Weighted clusters for the spin-1 bilinear-biquadratic model on the triangular kagome lattice, J = (1, 1), b = −0.5

Spins 1 sit on the infinite triangular kagome lattice (a kagome lattice with a small triangle set into each triangle). Its 2D cell has nine sites (A1 to A3, B1 to B6), and B5(0,−1) is B5 shifted by (0,−1) cells. Each cell's 18 bonds form two symmetry classes:
class 1, J₁ = 1: A1–B1, A1–B3, A1–B5(0,−1), A1–B6(0,−1), A2–B1, A2–B2, A2–B4, A2–B5, A3–B2, A3–B3, A3–B4(−1,0), A3–B6(−1,0) (making a connected net)
class 2, J₂ = 1: B1–B2, B1–B3, B2–B3, B4–B5, B4–B6, B5–B6 (making triangles)
H = Σ J [Sᵢ·Sⱼ + b (Sᵢ·Sⱼ)²] counts each bond once, with b = −0.5 and ħ = 1. Bound the ground-state energy per site, e.

Bounds are rounded outwards (lower ones down, upper ones up), and a tiny safety margin can shift even round values. Unless stated otherwise, gaps and percentages come from the printed numbers.

Let c₁, c₂ be the means of ⟨S·S⟩ over each class and q₁, q₂ those of ⟨(S·S)²⟩ over each class. Then e = (4/3)c₁ + (2/3)c₂ − (2/3)q₁ − (1/3)q₂. One bond has S·S = −2, −1, 1 at total spin 0, 1, 2, with levels −4, −1.5, 0.5. Term by term, e ≥ −2 × 4 = −8.0000.

Any state bounds e from above. These repeat a unit along the given cell vectors, perhaps with commuting or disjoint gates on top, so that interval arithmetic can evaluate them on the infinite lattice.
optimized unit | repeated by | e ≤
nine unentangled spins | (1,0) (0,1) | −2.6 + 10⁻⁶
one 10-site and one 8-site cluster | (1,0) (1,−2) | −3.3085
three 9-site clusters joined by six 3-site gates | (1,1) (1,−2) | −3.3339

For Anderson's cluster bound, spread one cell's total couplings, 12 for c₁, 6 for c₂, −6 for q₁ and −3 for q₂, over the matching terms in a cluster, to make an operator W. Averaged over its symmetry copies, ⟨W⟩ = 9e in the ground state, so e ≥ λ/9 for its lowest eigenvalue λ. The weights can be tuned, and other terms added with weights that cancel over equivalent places, since neither changes that average. These are six of 43 clusters tried with tuned weights, each the best trade-off of bound and simplicity in its size range, except III, picked as a weaker contrast:
I, a triangle: A2, B1, B2
II, B1 with its four neighbours: B1, B2, B3, A1, A2
III, A1 with its four neighbours: A1, B1, B3, B5(0,−1), B6(0,−1)
IV, A1 with its four neighbours and two further sites: A1, B1, B3, B5(0,−1), B6(0,−1), B2, A2
V, B1 with its four neighbours and three further sites: B1, B2, B3, A3, A1, A2, B4(−1,0), B6(−1,0)
VI, B1 with its four neighbours and five further sites: B1, B2, B3, A3, A1, A2, B4, B6(0,−1), B5, B5(0,−1)

The table has certified lower bounds on e, with the number of free weights in brackets. The gap is from a row's best bound to the best trial state's energy, relative to 2.0006, that state's depth below the infinite-temperature energy −4/3.
cluster | sites | bonds by class | equal weights | tuned weights | added pair terms | added four-site terms | gap | seconds
I | 3 | 2+1 | −4.0001 | none free | none free | not run | 33% | <0.1
II | 5 | 4+3 | −3.9839 | −3.7559 (4) | none free | −3.7557 (5) | 21% | 0.2
III | 5 | 4+2 | −3.8946 | none free | none free | none free | 28% | <0.1
IV | 7 | 6+4 | −3.8547 | −3.5634 (16) | −3.5606 (24) | −3.5543 (53) | 11% | 3
V | 8 | 8+4 | −3.7350 | −3.5442 (10) | −3.5400 (14) | −3.5291 (32) | 9.8% | 5
VI | 10 | 10+5 | −3.7235 | −3.5100 (12) | −3.4938 (26) | not run | 8.0% | 38
On VI, tuned weights close 55% of the gap from −3.7235 and added pair terms 4.2%.

Number the sites of VI from 1 to 10. Each row's terms share its weight evenly.
for | terms | equal weight | mean in a ground state of that W | tuned weight
c₁ | 1–5, 1–6 | 2.4 | −0.826 | 2.86
c₁ | 2–4, 3–4 | 2.4 | −0.929 | 3.89
c₁ | 2–6, 3–5 | 2.4 | −0.826 | 2.26
c₁ | 5–8, 6–7 | 2.4 | −0.111 | 1.5
c₁ | 5–10, 6–9 | 2.4 | −0.111 | 1.49
c₂ | 1–2, 1–3 | 2.4 | −0.206 | 2.77
c₂ | 2–3 | 1.2 | −0.070 | 1.92
c₂ | 7–9, 8–10 | 2.4 | −1.774 | 1.31
q₁ | 1–5, 1–6 | −1.2 | 2.665 | −2.59
q₁ | 2–4, 3–4 | −1.2 | 2.774 | 0.04
q₁ | 2–6, 3–5 | −1.2 | 2.655 | −2.17
q₁ | 5–8, 6–7 | −1.2 | 1.775 | −0.64
q₁ | 5–10, 6–9 | −1.2 | 1.775 | −0.64
q₂ | 1–2, 1–3 | −1.2 | 1.952 | −2.71
q₂ | 2–3 | −0.6 | 1.839 | −0.66
q₂ | 7–9, 8–10 | −1.2 | 3.774 | 0.37
Equal weights let c₂ be −1.774 on 7–9 but −0.070 on the equivalent 2–3. Tuning gives these two terms the weights 0.66 and 1.9, and both means become −0.533 in a mixture of the tuned W's lowest states. For total Sᶻ = 0, 1, 2, 3, 4, W's lowest levels are −31.5891, −31.5885, −31.5122, −31.2509, −30.6853, and no other sector goes below the least of them. With these rounded weights, interval Cholesky factorization proves W ≥ −31.5892, so e ≥ −3.5100.

That optimum still tells apart operators that the lattice makes equivalent. Added terms equalize the sets (a) and (b) in turn, each the best of up to four tried, using two of the 14 further free weights.
set | added terms | mean just before its turn | weight
(a) | (S·S)² on 4–9, 4–10 | 2.041 | 0.3
(a) | (S·S)² on 5–7, 6–8 | 1.673 | −0.3
(b) | (S·S)² on 4–7, 4–8 | 2.293 | 0.3
(b) | (S·S)² on 5–9, 6–10 | 1.659 | −0.3
The 16 earlier weights are now 3.31, 2.74, 3.3, 1.32, 1.33, 3.55, 1.25, 1.2, −1.95, −0.63, −1.89, −0.77, −0.76, −2.07, −1.27, 0.34. With this rounding, W ≥ −31.4639, so e ≥ −3.4960, a gain of 0.014. With unrounded weights, the two steps bring 16% and 84% of the gain. The table's −3.4938 comes from a separate certificate, with all 26 free weights tuned to seven decimals.

The best lower bound is the table's entry for VI with added pair terms, whose certificate isn't printed. So −3.4938 ≤ e ≤ −3.3339, which is 0.7339 to 0.8938 below the unentangled state's −2.6. Diagonalizing 9 sites with periods (1,0) (0,1) gives an uncertified −3.4480.
uncertified mean | optimum of cluster VI | best trial state | difference × coefficient in e
c₁ | −0.6163 | −0.5547 | 0.0821
c₂ | −0.5443 | −0.5166 | 0.0185
q₁ | 2.2909 | 2.2140 | 0.0513
q₂ | 2.3456 | 2.3215 | 0.0080
The last column adds up to 0.1599, which is cluster VI's gap.

Retuning cluster V, without added terms, at other values of b gives these bounds, beside its uncertified means:
b | e ≥ | c₁ | c₂ | q₁ | q₂
−1.1 | −6.3971 | −0.60 | −0.51 | 2.39 | 2.39
−0.9 | −5.4416 | −0.60 | −0.52 | 2.38 | 2.39
−0.7 | −4.4898 | −0.62 | −0.52 | 2.37 | 2.37
−0.3 | −2.6114 | −0.65 | −0.57 | 2.28 | 2.30
−0.1 | −1.7894 | −0.73 | −0.69 | 1.73 | 1.75
0.3 | −0.6000 | −0.73 | −0.66 | 1.36 | 1.32
Used as a trial state at another b, the original ground state has energy e + ((4/3)q₁ + (2/3)q₂)(b + 0.5), which can't be below that row's bound. Since e ≤ −3.3339, b = −0.1 gives (4/3)q₁ + (2/3)q₂ ≥ (−1.7894 + 3.3339)/0.4 ≥ 3.861 and b = −1.1 gives (4/3)q₁ + (2/3)q₂ ≤ (−6.3971 + 3.3339)/(−0.6) ≤ 5.106.